A donor near a hard surface in a strong magnetic field

A unit charge sits at the origin, and the electron is kept to −1 < z by a hard wall, with no image forces. In effective atomic units the nonrelativistic electron has H = ½(p + A)² − 50 − 1/r, with A = 50(−y, x, 0), so B = 100, and the lowest Landau level is at 0. In the 3D continuum, enclose E, the second level with L_z = −2.

Bounds, including those on constants and percentages, are rounded outwards (lower ones down, upper ones up), as are the least and greatest depths; even an exact value may get a small safety margin. Gaps and percentages come from the printed numbers.

The Landau level n costs 100n. Let Vₙ(z) be the attraction's element between levels 0 and n. A unit charge at the origin has V₀ = √50·[(3 − 4ζ² + 4ζ⁴)g + 6ζ − 4ζ³]/8, with ζ = √50·|z| and g = √π exp(ζ²) erfc ζ. That peaks at (3/8)√(50π) ≤ 4.7, where (Vₙ/V₀)² = 1/12, 3/128 and 5/512 for n = 1, 2, 3, and falls as 1/|z| − 0.03/|z|³. On n ≥ 1, a computed matrix norm gives 1/r ≤ 0.53n√B, so the attraction uses at most 0.53/√100 ≤ 0.054 of those levels' cost. Completing the square on them puts E between the second levels of the 1D wells V₀ and
  W = V₀ + Y/0.946,  Y = Σ Vₙχₙ over all n ≥ 1.
Freezing z gives χₙ = Vₙ/(100n), and Schur's test allows the smoothed χₙ = (100n + ½p_z²)⁻¹Vₙ, taken on the whole line. The table's Y is summed from unrounded Vₙ.
z | axial attraction | V₀ | V₁ | V₂ | frozen Y | smoothed Y
0 | ∞ | 4.70 | 1.36 | 0.72 | 0.022 | 0.018
0.05 | 20.0 | 4.53 | 1.22 | 0.60 | 0.017 | 0.015
0.1 | 10.0 | 4.14 | 0.946 | 0.41 | 0.010 | 0.0095
0.2 | 5.00 | 3.29 | 0.506 | 0.15 | 0.0027 | 0.0030
0.4 | 2.50 | 2.15 | 0.154 | 0.024 | 2.4e-4 | 2.9e-4
1 | 1.00 | 0.972 | 0.0155 | 5.8e-4 | 2.4e-6 | 2.5e-6
4 | 0.250 | 0.250 | 2.69e-4 | 7.1e-7 | 7.2e-10 | 7.2e-10

The nodes of u″ = −q²u, q² = 2(depth + ε), count the levels below ε. Take ε = −0.361 with the frozen W's greatest depth in each step, and ε = −0.183 with V₀'s least. Start from u(−1) = 0, and carry q and u′/u unrounded.
z | greatest | q | final u′/u | least | q | final u′/u
−1 to −0.4 | 2.16 | 1.90 | 0.876 | 0.971 | 1.26 | 1.34
−0.4 to −0.2 | 3.3 | 2.42 | −0.337 | 2.14 | 1.98 | 0.400
−0.2 to −0.1 | 4.16 | 2.76 | −1.16 | 3.29 | 2.49 | −0.226
−0.1 to 0.1 | 4.73 | 2.96 | −4.26 | 4.13 | 2.81 | −2.10
0.1 to 0.6 | 4.16 | 2.76 | 2.66 (after a node) | 1.54 | 1.65 | 10.3 (after a node)
0.6 to 0.9 | 1.55 | 1.54 | 1.02 | 1.07 | 1.33 | 2.28
0.9 to 1.2 | 1.08 | 1.20 | 0.428 | 0.814 | 1.12 | 1.10
1.2 to 1.5 | 0.818 | 0.956 | 0.129 | 0.657 | 0.974 | 0.604
1.5 to 1.7 | 0.66 | 0.773 | 0.00809 | 0.581 | 0.892 | 0.395
1.7 to 2.1 | 0.583 | 0.666 | −0.173 | 0.472 | 0.760 | 0.135
2.1 to 2.4 | 0.475 | 0.477 | −0.256 | 0.413 | 0.678 | −0.00505
2.4 to 2.9 | 0.415 | 0.329 | −0.356 | 0.342 | 0.564 | −0.169
2.9 to 3.6 | 0.344 | 0.184i | −0.442 | 0.276 | 0.431 | −0.345
3.6 to 4.6 | 0.278 | 0.407i | −0.489 | 0.216 | 0.257 | −0.638
Beyond 4.6 the depths 0.218 and 0 add a node if u′/u < −0.535 and −0.605. With 1 and 2 nodes, −0.361 ≤ E ≤ −0.183.

With fine steps, and χ₁ to χ_N smoothed and used in the trial f(z)(|0⟩ + Σχₙ|n⟩):
N | lower | upper | gap/binding | seconds
0 | −0.26806 | −0.26778 | 0.10% | 0.2
1 | −0.268037 | −0.267954 | 0.031% | 0.2
3 | −0.268035 | −0.267976 | 0.022% | 0.2
10 | −0.268035 | −0.267979 | 0.021% | 0.2
40 | −0.268035 | −0.267979 | 0.021% | 0.2
Relative gaps use the electron's binding energy at the best upper bound, 0.267979. The adiabatic approximation, which keeps V₀ alone, has its level between −0.267825 and −0.267787. So the fine steps account for a gap of at most 0.015%, and that approximation misses between 0.057% and 0.093% of the binding.

The adiabatic state has ⟨V₀⟩ ≈ 0.543, ⟨z⟩ ≈ 2.7 and √⟨z²⟩ ≈ 3.05 (uncertified), and rms distance from the axis √(6/100) ≈ 0.245.

Varying L_z:
L_z | lower | upper
0 | −0.32251 | −0.32222
−1 | −0.288197 | −0.288114
−2 | −0.268035 | −0.267979
−3 | −0.253631 | −0.253586
−4 | −0.242436 | −0.242397
−5 | −0.233307 | −0.233271